The ground-state spin of Ni₉Mn₂ as an 11-site fragment of the face-centred cubic lattice

Sites 1, 2, 4…8, 10, 11 are Ni²⁺ (s = 1); sites 3, 9 are Mn²⁺ (s = 5/2). H = Σ J Sᵢ·Sⱼ over 16 bonds (model values, cm⁻¹):
J = 8 on 1–2, 2–5, 7–10, 10–11
J = −8 on 4–6, 6–8
J = 4 on 1–3, 3–4, 3–5, 3–6, 6–9, 7–9, 8–9, 9–11
J = 2 on 2–3, 9–10
Without diagonalizing, which total spin from 0 to 14 has the least energy E(S)? M is the total Sᶻ.

Bounds are rounded outwards (lower ones down, upper ones up) unless marked “about”. Differences and the percentage come from the printed bounds.

Lieb–Mattis fails on the loop 1–2–3–1, with its 3 antiferromagnetic bonds. A best collinear state turns 2, 3, 9, 10 down and frustrates 2–3, 9–10, for an energy −138 + 2×10 = −118 and |M| = 0.

S(A) sums the spins on the sites A, and a ⊗ b → c gives the sizes of two spins and of their sum. In a coupled state Sᵢ acts as gᵢS(A) (projection theorem), with g = 1 at first. Joining A to B adds the energy K times the product S(A)·S(B), where K = Σ J gᵢgⱼ over the bonds between them:
  Align S(1,5) to 2: g = 1/2.
  Align S(4,6,8) to 3: g = 1/3, inner bonds −2×8×1 = −16.
  Align S(7,11) to 2: g = 1/2.
  S(7,11) with S₁₀, 2 ⊗ 1 → 1: product (2 − 6 − 2)/2 = −3, K = 2×8×(1/2) = 8, energy −24; g scales by (6 − 3)/2 = 3/2 and −1/2.
  S(7,10,11) with S₉, 1 ⊗ 5/2 → 3/2: product (3.75 − 2 − 8.75)/2 = −3.5, K = 2×4×(3/4) + 2×(−1/2) = 5, energy −17.5; g scales by (2 − 3.5)/3.75 = −2/5 and 7/5.
  S(1,5) with S₂, 2 ⊗ 1 → 1: product (2 − 6 − 2)/2 = −3, K = 2×8×(1/2) = 8, energy −24; g scales by (6 − 3)/2 = 3/2 and −1/2.
  S(1,2,5) with S₃, 1 ⊗ 5/2 → 3/2: product (3.75 − 2 − 8.75)/2 = −3.5, K = 2×4×(3/4) + 2×(−1/2) = 5, energy −17.5; g scales by (2 − 3.5)/3.75 = −2/5 and 7/5.
  S(1,2,3,5) with S(7,9,10,11), 3/2 ⊗ 3/2 → 3: product (12 − 3.75 − 3.75)/2 = 2.25, K = 0, energy 0; g scales by 1/2 and 1/2.
  S(1,2,3,5,7,9,10,11) with S(4,6,8), 3 ⊗ 3 → 0: product (0 − 12 − 12)/2 = −12, K = 4×4×(1/3)×(7/10) = 56/15, energy −44.8.
So min E ≤ −16 − 2×24 − 2×17.5 − 44.8 = −143.8, with S = 0. A matrix-product state certifies E(0) ≤ −148.18. Any sector with a lower bound above that is out.

Split H − 14M into solvable pieces, whose minima add up to a lower bound. M′ is a piece's own M:
  5 S₁·S₂ − 5M′ is least at 1 ⊗ 1 → 0: 5×(−2) − 5×0 = −10; likewise S₂·S₅, S₇·S₁₀ and S₁₀·S₁₁
  −8 S₄·S₆ is least at 1 ⊗ 1 → 2: 8×(−1) = −8; likewise S₆·S₈
  1.6 S₂·S(1,5) is least at 1 ⊗ 2 → 1: 1.6×(−3) = −4.8; likewise S₁₀·S(7,11)
  1.2 S₃·S(1,4,5) − 3M′ is least at 5/2 ⊗ 3 → 3/2: 1.2×(−8.5) − 3×(3/2) = −14.7; likewise S₉·S(7,8,11)
  1.4 S₃·S(1,4,6) − 3.5M′ is least at 5/2 ⊗ 3 → 3/2: 1.4×(−8.5) − 3.5×(3/2) = −17.15; likewise S₃·S(4,5,6), S₉·S(6,7,8) and S₉·S(6,8,11)
  1.2 S₆·S(3,9) is least at 1 ⊗ 5 → 4: 1.2×(−6) = −7.2
  0.5 S(1,2,3)² − 1.5M′ is least at spin 1/2: 0.5×0.75 − 1.5×(1/2) = −0.375; likewise S(2,3,5)², S(7,9,10)² and S(9,10,11)²
  0.4 S(1,5)·S(2,3) − M′ is least at 2 ⊗ 7/2 → 3/2: 0.4×(−9) − 1×(3/2) = −5.1; likewise S(7,11)·S(9,10)
Bonds in several pieces get their full J: 5 + 1.6 + 1 + 0.4 = 8 on 1–2; 1.4 + 1.2 + 1 + 0.4 = 4 on 1–3; 2×1 = 2 on 2–3; 2×1.4 + 1.2 = 4 on 3–4, 3–6 (and bonds equivalent by symmetry). The pieces' fields total 5 + 3.5 + 3 + 1.5 + 1 = 14 on 1, 5, 7, 11; 2×5 + 2×1.5 + 1 = 14 on 2, 10; 2×3.5 + 3 + 2×1.5 + 1 = 14 on 3, 9; 2×3.5 + 3 = 10 on 4, 8; 4×3.5 = 14 on 6. The field missing on single spins costs at most 2×4×1 = 8. Subtract the squares' s(s+1) terms, 25.5. The sum is −4×10 − 2×8 − 2×4.8 − 2×14.7 − 4×17.15 − 7.2 − 4×0.375 − 2×5.1 − 8 − 25.5 = −216, so at M = S, E(S) ≥ −216 + 14S. That reaches −148.18 at S ≈ 4.84, and excludes S ≥ 5.

A moment bound minimizes ⟨H⟩ requiring only ⟨O†O⟩ ≥ 0 for spin polynomials O of a given degree (at degree 3, scalars and vectors on connected sites), and that S² acts as S(S+1) in the moments used. Optimality adds two facts about a sector's lowest state: ⟨[H, Sᵢ·Sⱼ×Sₖ]⟩ = 0, and ⟨[O, [H, O]]⟩ ≥ 0 for O = Σ c Sᵢ·Sⱼ. Certified bounds on E(S) (costs are for S = 0), with a dash where one wasn't run:
S | multiplets | degree 1 (21 moments, <0.1 s) ≥ | degree 2 (442, 0.3 s) ≥ | + optimality (442, 0.4 s) ≥ | + degree 3 (1484, 3 s) ≥ | trial ≤
0 | 2983 | −200.71 | −148.45 | −148.35 | −148.19 | −148.18
1 | 8338 | −212.43 | −146.16 | −146.04 | −145.66 | −145.57
2 | 12,055 | −208.15 | −141.45 | – | – | –
3 | 13,608 | −201.70 | −134.29 | – | – | –
4 | 13,068 | −193.02 | −124.71 | – | – | –
5 | 10,989 | −182.09 | −112.74 | – | – | –
The spins not listed are already excluded.

Degree 1 removes none; degree 2 removes S = 1 to 4. E(0) is enclosed to 0.01 cm⁻¹ (0.0067% of 148.18). So the ground state has S = 0, as the collinear state suggests. The lowest level of another spin lies between −145.66 + 148.18 = 2.52 and −145.57 + 148.19 = 2.62 cm⁻¹ higher. In H − hM, no higher spin crosses before h = 2.52 cm⁻¹, about 2.7 T at g = 2 (0.9337 cm⁻¹ per tesla).

Uncertified, symmetrized ⟨Sᵢ·Sⱼ⟩ at S = 0 in the last relaxation (trial state in brackets), for one bond of each symmetry class: −1.48 (−1.48) on 1–2, −2.80 (−2.80) on 1–3, 2.12 (2.12) on 2–3, −3.30 (−3.30) on 3–4, −2.86 (−2.86) on 3–6, 0.96 (0.96) on 4–6.